Forces and potentials from energy bounds for ¹Σ⁺, ³Σ⁺ and ³Π in He₂H³⁺ (line, R = 0.8 bohr)

Two electrons move in the continuum around fixed nuclei: He(1), He(2) and H lie on a line in that order, with spacing R, where R = 0.8. In atomic units Ĥ = h₁ + h₂ + 1/r₁₂, with h = −∇²/2 − 2/r_He(1) − 2/r_He(2) − 1/r_H. Energies omit the nuclear repulsion, 2/0.8 + 4/0.8 + 2/1.6 = 8.75. The point group is C∞v, of whose rotations about the z axis only multiples of 45° are used to sort the states. In each of the sectors ¹Σ⁺ (totally symmetric), ³Σ⁺ and ³Π (transforming like x), the levels are E₀ ≤ E₁ ≤ …, with each multiplet counted once. What does an enclosure of E₀ prove about the exact state?

Bounds are rounded outwards (lower ones and ρ down, upper ones up), and the factor 2λ + 2c − s is rounded up. Relative widths come from the printed numbers.

Certified lower bounds on the levels of h include −5.794 (1σ), −3.621 (2σ), −2.451 (1π), −2.182 (3σ), −1.628 (4σ), −1.412 (2π) and −1.187 (3π). Their sums bound the levels of Ĥ, as the repulsion is positive. Bazley's projection, 1/r₁₂ ≥ (Q r₁₂ Q)⁻¹ with Q spanned by the pairs of 37 orbitals, restores part of it:

sector | some low configurations without repulsion | Bazley's E₀ ≥ | Bazley's E₁ ≥
¹Σ⁺ | (1σ)² −11.588, 1σ 2σ −9.415, 1σ 3σ −7.976 | −10.294 | −8.244
³Σ⁺ | 1σ 2σ −9.415, 1σ 3σ −7.976, 1σ 4σ −7.422 | −8.600 | −7.375
³Π | 1σ 1π −8.245, 1σ 2π −7.206, 1σ 3π −6.981 | −7.531 | −6.723

A normalized ψ of K correlated Gaussians has λ = ⟨Ĥ⟩ and r = (Ĥ − λ)ψ. Even with half its kinetic energy, h is certified to stay above −8.2. So with T the electrons' kinetic energy and any s > 0, Ĥ + c ≥ (T + s)/2 for c = 16.4 + s/2. Given ρ ≤ E₁ and μ ≥ ⟨r|(Ĥ + c)⁻¹|r⟩, the weighted Temple inequality bounds λ − E₀ by ε = μ(ρ + c)/(ρ − λ). Where Bazley's bound on E₀ is closer, ε is the distance to that. The part χ of ψ orthogonal to the exact state lies above ρ and has ⟨χ|Ĥ − E₀|χ⟩ ≤ ε, so ‖χ‖² ≤ b = ε/(ρ − λ) and ⟨χ|T|χ⟩ ≤ τ = 2ε + (2λ + 2c − s)b. By hydrogen's inequality ⟨χ|1/r|χ⟩ ≤ ‖χ‖‖∇χ‖, its 1/r₁₂ is at most √(bτ), and its Σ1/r over both electrons twice that. For an operator A ≥ 0, √⟨A⟩ obeys the triangle inequality, so the exact mean lies between the two values (√⟨ψ|A|ψ⟩ ± √⟨χ|A|χ⟩)², once the larger is divided by 1 − b. Each step is rounded outwards, with μ covering the rounding of λ, and each ± has one more unit in its last digit for the rounding of the root before it.

¹Σ⁺ has ρ = −8.244, s = 5 and c = 18.9. Some smaller bases give:

K | λ | μ | ε | b | τ | √(T in ψ) ± √τ | exact T
32 | −10.2134 | 0.00375 | 0.0203 | 0.0104 | 0.170 | 2.244 ± 0.414 | [3.3, 7.2]
64 | −10.21481 | 0.000476 | 0.00258 | 0.00131 | 0.0214 | 2.244 ± 0.148 | [4.3, 5.8]
128 | −10.214989 | 3.53×10⁻⁵ | 0.000191 | 9.70×10⁻⁵ | 0.00159 | 2.2443 ± 0.0400 | [4.85, 5.22]

At K = 256 (33 s), λ = −10.2150010 and μ = 3.69×10⁻⁶. Rounding up, ε = 0.0000200, b = 0.0000200/1.9710010 = 1.02×10⁻⁵, τ = 2·0.0000200 + 12.37·1.02×10⁻⁵ = 0.000167 and √(bτ) = 4.13×10⁻⁵.

A | mean in ψ | its root ± √(bound in χ) | exact mean | relative width
T | 5.03671 | 2.2443 ± 0.0131 | [4.97, 5.10] | 2.6%
1/r₁₂ | 1.271393 | 1.12756 ± 0.00644 | [1.256, 1.286] | 2.4%
Σ1/r_He(1) | 3.309858 | 1.81930 ± 0.00910 | [3.276, 3.344] | 2.1%
Σ1/r_He(2) | 3.941927 | 1.98543 ± 0.00910 | [3.905, 3.979] | 1.9%
Σ1/r_H | 2.019531 | 1.42110 ± 0.00910 | [1.993, 2.046] | 2.6%

³Σ⁺ has ρ = −7.375, s = 5 and c = 18.9. Some smaller bases give:

K | λ | μ | ε | b | τ | √(T in ψ) ± √τ | exact T
32 | −8.5814 | 0.00581 | 0.0186 | 0.0155 | 0.280 | 2.377 ± 0.531 | [3.4, 8.6]
64 | −8.58374 | 0.000764 | 0.00729 | 0.00604 | 0.110 | 2.377 ± 0.333 | [4.1, 7.4]
128 | −8.584014 | 6.45×10⁻⁵ | 0.000615 | 0.000509 | 0.00920 | 2.3772 ± 0.0961 | [5.20, 6.13]

At K = 256 (28 s), λ = −8.5840349 and μ = 7.15×10⁻⁶. Rounding up, ε = 0.0000682, b = 0.0000682/1.2090349 = 5.65×10⁻⁵, τ = 2·0.0000682 + 15.64·5.65×10⁻⁵ = 0.00103 and √(bτ) = 0.000242.

A | mean in ψ | its root ± √(bound in χ) | exact mean | relative width
T | 5.65122 | 2.3772 ± 0.0322 | [5.49, 5.81] | 5.7%
1/r₁₂ | 0.80042 | 0.8947 ± 0.0157 | [0.772, 0.829] | 7.1%
Σ1/r_He(1) | 3.15033 | 1.7749 ± 0.0221 | [3.07, 3.23] | 5.1%
Σ1/r_He(2) | 3.25300 | 1.8036 ± 0.0221 | [3.17, 3.34] | 5.2%
Σ1/r_H | 2.22904 | 1.4930 ± 0.0221 | [2.16, 2.30] | 6.3%

³Π has ρ = −6.723, s = 5 and c = 18.9 (its Gaussians also reach ³Φ, which Bazley's bound puts above −6.404). Some smaller bases give:

K | λ | μ | ε | b | τ | √(T in ψ) ± √τ | exact T
32 | −7.5131 | 0.00218 | 0.0179 | 0.0227 | 0.440 | 2.034 ± 0.665 | [1.8, 7.5]
64 | −7.51404 | 0.000385 | 0.00593 | 0.00750 | 0.146 | 2.035 ± 0.384 | [2.7, 5.9]
128 | −7.51418 | 6.79×10⁻⁵ | 0.00105 | 0.00133 | 0.0258 | 2.035 ± 0.162 | [3.5, 4.9]

At K = 256 (50 s), λ = −7.514206 and μ = 1.70×10⁻⁵. Rounding up, ε = 0.000262, b = 0.000262/0.791206 = 0.000332, τ = 2·0.000262 + 17.78·0.000332 = 0.00643 and √(bτ) = 0.00147.

A | mean in ψ | its root ± √(bound in χ) | exact mean | relative width
T | 4.14001 | 2.0347 ± 0.0803 | [3.81, 4.48] | 16%
1/r₁₂ | 0.68809 | 0.8295 ± 0.0385 | [0.62, 0.76] | 20%
Σ1/r_He(1) | 2.45158 | 1.5658 ± 0.0544 | [2.28, 2.63] | 14%
Σ1/r_He(2) | 2.88599 | 1.6988 ± 0.0544 | [2.70, 3.08] | 13%
Σ1/r_H | 1.66716 | 1.2912 ± 0.0544 | [1.52, 1.82] | 18%

The total energy E is E₀ ∈ [λ − ε, λ] plus the centres' own 8.75. The virial theorem gives the force on a uniform stretch, −R dE/dR = E + ⟨T⟩:

state | E | E + ⟨T⟩ | dE/dR | the frame tends to
¹Σ⁺ | [−1.4651, −1.4650] | [3.5049, 3.6350] | [−4.55, −4.38] | expand
³Σ⁺ | [0.1658, 0.1660] | [5.6558, 5.9760] | [−7.47, −7.06] | expand
³Π | [1.2355, 1.2358] | [5.0455, 5.7158] | [−7.15, −6.30] | expand

The exact means are ordered as follows.
T: ³Π < ¹Σ⁺ < ³Σ⁺
1/r₁₂: ³Π < ³Σ⁺ < ¹Σ⁺
Σ1/r_He(1): ³Π < ³Σ⁺ < ¹Σ⁺
Σ1/r_He(2): ³Π < ³Σ⁺ < ¹Σ⁺
Σ1/r_H: ³Π < ¹Σ⁺ < ³Σ⁺